Zero-point energy of ¹³³Cs⁶³Cu from local energies

The ¹Σ⁺ state of ¹³³Cs⁶³Cu, not rotating, is modelled in cm⁻¹ on the whole line by

H = −0.1668 d²/dx² + V, V = 14150y² − 100y³ + 1700y⁴, y = 1 − e⁻ˣ < 1.

Here x = 0.65(r − 3.25) for a bond length r in Å, and the reduced mass 42.708 u gives the kinetic coefficient K = 0.1668. V was fitted to CCSD(T)/def2-TZVPP energies from 2.82 to 3.78 Å (rms error 0.6 cm⁻¹ about its unrounded minimum) and made to keep a single well outside that range; the rounded numbers define H.

Enclose the lowest eigenvalue E₀, and test the spectroscopic formulas for ¹³³Cs⁶³Cu against it. All claims are about this model, not about experiment.

Bounds, including any figure marked "at least", are rounded outwards (lower ones down, upper ones up). Slacks and percentages come from the printed numbers.

Expanding, V = 14150(x² − 1.007x³ + 0.7141x⁴ + …). Perturbation theory then gives levels Y₀₀ + ωₑ(v + ½) − ωₑxₑ(v + ½)², with ωₑ = 2√(0.1668·14150) = 97.1641909, ωₑxₑ = 0.1385245 and Dunham's constant Y₀₀ = 0.0076604.

A Morse curve D(y − η)² has levels (2v + 1)√(KD)(1 − η) − K(v + ½)². With D = 14154 and η = 6×10⁻⁶, V minus that curve is about −5.095×10⁻⁷ + 0.1698y − 4y² − 100y³ + 1700y⁴, which is at least −0.0047 (lowest at y = −0.028). So

E₀ ≥ √(0.1668·14154)·0.999994 − 0.1668/4 − 0.0047 ≥ 48.542.

For A = d/dx + W(y), H = K A†A + U with U = V − KW² + K(1 − y)dW/dy, so E₀ ≥ min U. A linear W repeats the Morse comparison. A term wy² in W would cancel the −100y³ at w ≈ −1.03, and keeps U bounded below for |w| < √(1700/0.1668) = 101. Take

W = −0.50353 + 291.32y − 1.03y²,
U ≈ 48.5499 − 0.0005472y − 5.702y² + 0.09988y³ + 1700y⁴.

U has minima 48.5451 at y = −0.041 and 48.5451 at y = 0.041, so E₀ ≥ 48.545. That removes 23% of the Morse bound's slack. It is still 0.010 under the best upper bound below, 48.55509604. In an uncertified grid solution the discarded K⟨A†A⟩ accounts for under 10⁻⁵ cm⁻¹, and the rest is the mean of U above the bound.

From above, take φ = exp(−290.9x − 291.4e⁻ˣ). Integrating by parts, 582.8⟨yⁿ⁺¹⟩ = (1 − n)⟨yⁿ⟩ + n⟨yⁿ⁻¹⟩, so ⟨y⟩ = 0.001716, ⟨y²⟩ = 0.001715854496, ⟨y³⟩ = 2.9442×10⁻⁶ and ⟨y⁴⟩ = 8.822366×10⁻⁶. The kinetic energy is 0.1668·290.9/2, and

E₀ ≤ ⟨H⟩ ≈ 24.26106000 + 24.27934111 − 0.00029442 + 0.01499802, at most 48.5551048.

The local energy Hφ/φ ≈ 48.5638 − 13.65y² − 100y³ + 1700y⁴ has variance σ² = 0.0017068. Also V ≥ 14160y² − 0.1, which puts E₁ above 145.3. Temple's inequality, E₀ ≥ ⟨H⟩ − σ²/(E₁ − ⟨H⟩), then lowers ⟨H⟩ by 0.0017068/(145.3 − 48.5551048) ≈ 0.00001764, to E₀ ≥ 48.5550870.

Now multiply φ by a polynomial F(y). Any positive ψ gives Barta's bound E₀ ≥ min Hψ/ψ, which is the factorization with W = −ψ′/ψ; a linear program chooses F for it. Temple's bound uses the F of lowest energy (Ritz's). Each slack is the distance below 48.55509604, relative to the anharmonic shift |E₀ − ωₑ/2| = 0.0270.

degree ≤ | Barta | slack | Temple | slack | Ritz (upper) | time
0 | 48.491 | 237% | 48.5550870 | 0.033% | 48.5551048 | 200 ms
2 | 48.542 | 49% | 48.5550881 | 0.029% | 48.5550989 | 400 ms
4 | 48.5453 | 36% | 48.55509599 | 0.00019% | 48.55509605 | 500 ms
6 | 48.55494 | 0.58% | 48.55509603 | 3.7×10⁻⁵% | 48.55509604 | 700 ms
8 | 48.5550936 | 0.0090% | 48.55509603 | 3.7×10⁻⁵% | 48.55509604 | 2.4 s

Barta's certificate for degree ≤ 4 is F = 1 + 0.00365y + 0.041y² + 0.39y³ + 0.13y⁴. Its local energy dips to 48.54540 at y = −0.042 and 48.54554 at y = 0.040, while φ has an rms width of 0.041 in y. Sturm's theorem shows that neither F nor (H − 48.5453)(Fφ)/φ has a root with y ≤ 1.

Barta's bound passes Temple's for φ alone at degree 8. For ¹³³Cs⁶³Cu the best enclosure is 48.55509603 ≤ E₀ ≤ 48.55509604 cm⁻¹. Hence ωₑ/2 = 48.5821 is too high by at least 0.026, ωₑ/2 − ωₑxₑ/4 = 48.54746 is too low by at least 0.0076 and ωₑ/2 − ωₑxₑ/4 + Y₀₀ = 48.5551247 is too high by at least 2.8×10⁻⁵.

Gaps and ratios use the printed bounds unless stated. Intermediate decimals and uncertified values are each rounded from full precision. The final lower bound is the table's at degree 6, and the worked certificates are lower rungs.